An infinite flat honeycomb sheet of SrS, with a cell of 8.7 bohr and model ions

The sheet has two axes of 8.7 bohr at 120°, and each cell holds Sr at (1/3, 2/3, 0) and S at (2/3, 1/3, 0), given as two fractions of those axes and a height z in bohr. The atoms are clamped model ions, with Z = 2, r_c = 1.95 for Sr, and Z = 6, r_c = 0.8 for S. They repel as point charges, and attract an electron by −Z[erf(2r/r_c + 2) + erf(2r/r_c − 2)]/2r. Electrons, N = 8 per cell, move in all of three-dimensional space with kinetic energy p²/2 and repulsion 1/r (atomic units). Bound the ground-state energy per cell, e, in the limit of large periodic supercells.

Bounds are rounded outwards (lower ones down, upper ones up). Gaps and percentages come from the printed numbers.

From below. Replace the repulsion by erf(r/s)/r with s = 1.8, which is smaller and has a positive Fourier transform. Its energy then lies above its tangent at any reference charge (Onsager). Neutralize each ion by Gaussian clouds ∝ exp(−r²/w²), with the charges Sr 2 (w = 3.4); S 6 (w = 1.4). The electrons become independent, and a cloud of charge q adds q erf(r/√(w² + s²))/r to its ion's potential, which makes it short-ranged:

r | 0.5 | 1 | 2 | 3 | 5
Sr | 0.51 | 0.41 | 0.0089 | −0.14 | −0.026
S | 1.2 | −1.8 | −0.64 | −0.13 | −0.0023

The constants per cell are −N/(s√π) = −2.508 for the electrons' self-energy, −8.030 for the clouds', and 0.618 from the leftover repulsions Σqq′ erfc(d/√(w² + w′² + s²))/d between sites at distance d. They come from these pairs, at unrounded d:

pair | d | number per cell | energy
Sr–S | 5.023 | 3 | 0.593
Sr–Sr | 8.700 | 3 | 0.023
Sr–S | 10.05 | 3 | 0.002
others | – | – | 0.0001

Neumann walls can only lower the levels, so cut space at a centred slab of thickness 10. Outside it the potential exceeds −0.031, so nothing there lies below the Fermi level, −0.203. Each screened ion's potential is negative from the walls on, so adding its mirror images lowers the potential inside and makes it periodic. Those bands are certified with 2480 cosine and plane waves, where a Schur complement for the others costs 0.0030, and on 100 k-points, where concavity in k costs 0.0093. With both allowances they sum to at least −2.753, and the occupied ones, with all but the farthest waves' part of that complement, are:

band | parity | near k = 0 | sampled range | electrons | energy
1 | even in z | −0.710 | −0.710 to −0.708 | 2 | −1.418
2 | even in z | −0.215 | −0.242 to −0.215 | 2 | −0.468
3 | even in z | −0.215 | −0.231 to −0.215 | 2 | −0.444
4 | odd in z | −0.213 | −0.213 to −0.203 | 2 | −0.413
The energies total −2.743. Concavity, the farthest waves and rounding take off another 0.010.

From above. Take Bloch orbitals that vanish on the walls (2293 waves, periodic parts frozen around each of 25 k-points). Confining the electric field to the slab can only raise its energy (Thomson), which bounds the electrostatics by an Ewald sum over mirror images, whose cores only repel. The freezing damps exchange at separation r by no more than a factor 1 − (r/20)², and what lies beyond is negative and dropped.

trial state | kinetic | ions and Hartree ≤ | exchange ≤ | e ≤ | time
unpolarized | 3.759 | −11.643 | −2.334 | −10.21 | 23 s

The lower bound depends on the clouds as follows, each with its own s. The sums list the three constants in the order above, and gaps are relative to the trial state's exchange energy.

clouds | s | constants + bands | e ≥ | gap to −10.21, over 2.334 | time
points (w = 0) | 2.3 | −1.962 − 9.812 + 0.014 − 2.107 | −13.87 | 157% | 12 s
Sr 2 (w = 3.4); S 6 (w = 1.4) | 1.8 | −2.508 − 8.030 + 0.618 − 2.753 | −12.68 | 106% | 12 s

At fixed clouds, s trades two losses, measured here in the best trial state: the dropped repulsion erfc(r/s)/r, mirror images included, and the energy of the density's fluctuations about its mean.

s | dropped repulsion | fluctuations | constants + bands | e ≥
0.81 | 0.280 | 3.47 | −5.572 − 9.957 + 0.441 − 0.403 | −15.50
1.3 | 0.715 | 1.62 | −3.472 − 9.028 + 0.511 − 0.949 | −12.94
1.8 | 1.31 | 0.893 | −2.508 − 8.030 + 0.618 − 2.753 | −12.68
2.2 | 1.85 | 0.602 | −2.052 − 7.289 + 0.729 − 4.549 | −13.17
2.7 | 2.54 | 0.395 | −1.672 − 6.476 + 0.901 − 6.742 | −13.99

The walls can also be moved in. The spreads are the electrons' uncertified rms z.

slab | potential outside ≥ | e ≥ (Neumann) | spread | e ≤ (Dirichlet) | spread
6 | −0.32 | −13.30 | some at the floor | −9.77 | 1.11
8 | −0.095 | −12.73 | 1.31 | −10.13 | 1.29
10 | −0.031 | −12.68 | 1.29 | −10.21 | 1.39

So −12.68 ≤ e ≤ −10.21, a gap of 0.309 per electron. Per cell it is 106% of the trial exchange energy and 24% of the upper bound's size. Narrowing the slab to 6 costs 0.62 below and 0.44 above, and there the proved floor outside, which is not sharp, limits the Fermi level. At s = 1.8 the two losses make up 53.0% and 36.2% of the gap, and the band sum's allowances 0.5%, which leaves 10.3% for the rest.